XY triangular prism of six spins with a mode that stretches one bond and shortens another

With Pauli matrices X, Y, Z, and no cut-off on the quanta, whose energy is the unit,
H = h + a†a + gV(a + a†), g = 0.4,
h = X₁X₂ + Y₁Y₂ + X₁X₃ + Y₁Y₃ + X₁X₄ + Y₁Y₄ + X₂X₃ + Y₂Y₃ + X₂X₅ + Y₂Y₅ + X₃X₆ + Y₃Y₆ + X₄X₅ + Y₄Y₅ + X₄X₆ + Y₄Y₆ + X₅X₆ + Y₅Y₆,
V = X₁X₂ + Y₁Y₂ − X₃X₆ − Y₃Y₆.
Enclose the lowest energy E.

Bounds are rounded outwards (lower ones down, upper ones up). Gaps come from the printed numbers.

h has the lowest level −8.472. With |A|² = A†A, dropping |a + gV|² leaves h − 0.16V² ≥ −9.053, where
V² = 4 − 2(Z₁Z₂ + Z₃Z₆) − 2(X₁X₂X₃X₆ + X₁X₂Y₃Y₆ + Y₁Y₂X₃X₆ + Y₁Y₂Y₃Y₆).
The bound ignores the commutators
C = [h, V] = −2i(X₁Z₂Y₃ − Y₁Z₂X₃ + Z₁X₂Y₃ − Z₁Y₂X₃ + Z₁X₂Y₄ − Z₁Y₂X₄ + X₁Z₂Y₅ − Y₁Z₂X₅ + X₁Z₃Y₆ − Y₁Z₃X₆ + X₂Z₃Y₆ − Y₂Z₃X₆ − X₃Y₄Z₆ + Y₃X₄Z₆ − X₃Y₅Z₆ + Y₃X₅Z₆),
D = [V, C] = −8(X₁X₃ + Y₁Y₃ + X₂X₃ + Y₂Y₃) − 4(X₁X₄ + Y₁Y₄ + X₂X₅ + Y₂Y₅ + X₄X₆ + Y₄Y₆ + X₅X₆ + Y₅Y₆) − 8(X₁Z₂Z₃X₆ + Y₁Z₂Z₃Y₆ + Z₁X₂Z₃X₆ + Z₁Y₂Z₃Y₆),
C†C = 64 + 16(X₁X₂ + Y₁Y₂) − 8(Z₁Z₃ + Z₁Z₅ + Z₁Z₆ + Z₂Z₃ + Z₂Z₄ + Z₂Z₆ − X₃X₄ − Y₃Y₄ + Z₃Z₄ − X₃X₅ − Y₃Y₅ + Z₃Z₅ − X₄X₅ − Y₄Y₅) + 8(X₁X₂X₃X₄ + X₁Y₂X₃Y₄ + Y₁X₂Y₃X₄ + Y₁Y₂Y₃Y₄ + X₁X₂X₃X₅ + X₁Y₂Y₃X₅ + Y₁X₂X₃Y₅ + Y₁Y₂Y₃Y₅ − X₁Y₂X₃Y₆ − X₁Y₂Y₃X₆ − X₁Z₂X₃Z₆ − Y₁X₂X₃Y₆ − Y₁X₂Y₃X₆ − Y₁Z₂Y₃Z₆ − Z₁X₂X₃Z₆ − Z₁Y₂Y₃Z₆ + X₁X₂X₄X₅ + X₁Y₂Y₄X₅ + Y₁X₂X₄Y₅ + Y₁Y₂Y₄Y₅ + X₁Z₂X₄Z₆ + Y₁Z₂Y₄Z₆ + Z₁X₂X₄Z₆ + Z₁Y₂Y₄Z₆ + X₁Z₂X₅Z₆ + Y₁Z₂Y₅Z₆ + Z₁X₂X₅Z₆ + Z₁Y₂Y₅Z₆ + X₁X₃X₄X₆ + X₁Y₃Y₄X₆ + Y₁X₃X₄Y₆ + Y₁Y₃Y₄Y₆ + Z₁Z₃X₄X₆ + Z₁Z₃Y₄Y₆ + X₁X₃X₅X₆ + X₁Y₃Y₅X₆ + Y₁X₃X₅Y₆ + Y₁Y₃Y₅Y₆ + X₂X₃X₄X₆ + X₂Y₃Y₄X₆ + Y₂X₃X₄Y₆ + Y₂Y₃Y₄Y₆ + X₂X₃X₅X₆ + X₂Y₃Y₅X₆ + Y₂X₃X₅Y₆ + Y₂Y₃Y₅Y₆ + Z₂Z₃X₅X₆ + Z₂Z₃Y₅Y₆) − 16(X₁X₂X₃X₆ + Y₁Y₂Y₃Y₆ − Z₁Z₂X₃X₆ − Z₁Z₂Y₃Y₆) − 8(X₁Z₂X₃Y₄Y₅Z₆ − X₁Z₂Y₃X₄Y₅Z₆ − Y₁Z₂X₃Y₄X₅Z₆ + Y₁Z₂Y₃X₄X₅Z₆ + Z₁X₂X₃Y₄Y₅Z₆ − Z₁X₂Y₃Y₄X₅Z₆ − Z₁Y₂X₃X₄Y₅Z₆ + Z₁Y₂Y₃X₄X₅Z₆).

Eigenstates have ⟨[H, Va]⟩ = ⟨(C − V)a − gV²⟩ = 0. Adding cg times this and its adjoint turns the square into |a + g(1 − c)V − gcC|², and leaves h − g²[(1 + c²)V² − c(1 − c)D + c²C†C]. Its lowest level, a lower bound on E for any c, is at least −8.929 at c = 0.03, −8.877 at 0.05, −8.853 at 0.1, −8.985 at 0.15 and −9.295 at 0.2 (near the best of eleven values tried, 20 ms in all). For c = 0.1 the operator is
h − 0.1616V² + 0.0144D − 0.0016C†C.

The adiabatic bound works with the coordinate q = (a + a†)/2 instead. The zero-point energy of an oscillator of frequency κ gives a†a ≥ (1 − κ²)q² − (1 − κ)/2, and what is left can be minimized at each q. The lowest level of h + 0.8qV is concave in q, so it lies above its chords, and its slope is at most 3.2 in size. At q = −2, −1.75, …, 2 it is at least −11.114, −10.697, −10.303, −9.933, −9.588, −9.269, −8.977, −8.712, −8.473, −8.259, −8.07, −7.903, −7.756, −7.626, −8.002, −8.737, −9.478. With κ = 0.45 the worst piece is −8.312 + 1.276q + 0.7975q² − 0.275, at q ≈ −0.800, so E ≥ −9.098. A finer and wider grid gives −9.096 at κ = 0.45, and a coherent state at q = −0.5625 gives E ≤ −8.730.

Ritz gives −8.691 with 1 quantum, −8.755 with 2, −8.77628 with 4 and −8.7770896 with 8. From below, E ≥ x if every 64×64 pivot Fₙ = h + n − x − (n + 1)g²VFₙ₊₁⁻¹V is positive, where a completed square shows Fₙ ≥ n/2 for large n. With that and Ritz at 22 quanta, E is in [−8.7770900, −8.7770899] (0.1 s). Relative to the shift from h's level (≈ 0.305) the gaps are 90% (square), 25% (commutator) and 105% (adiabatic).

uncertified means | h | V² | D | C†C
lowest level at c = 0 | −8.37 | 4.30 | 32.17 | 153.68
at c = 0.1 | −8.39 | 4.09 | 30.23 | 149.47
Ritz state, with ⟨a†a⟩ ≈ 0.34 | −8.36 | 4.02 | 30.28 | 150.52

As g varies, with the lower bounds on the left:
g | square | commutator (c) | adiabatic (κ) | E | coherent state
0.1 | −8.503 | −8.492 (0.1) | −8.593 (0.88) | [−8.488, −8.487] | −8.484
0.2 | −8.599 | −8.554 (0.1) | −8.730 (0.75) | [−8.537, −8.536] | −8.525
0.3 | −8.774 | −8.668 (0.1) | −8.893 (0.6) | [−8.628, −8.627] | −8.601
0.4 | −9.053 | −8.853 (0.1) | −9.096 (0.45) | [−8.778, −8.777] | −8.730
0.6 | −10.121 | −9.643 (0.1) | −9.803 (0.15) | [−9.439, −9.438] | −9.338
0.8 | −13.004 | −12.846 (0.05) | −13.303 (0.05) | [−12.810, −12.809] | −12.802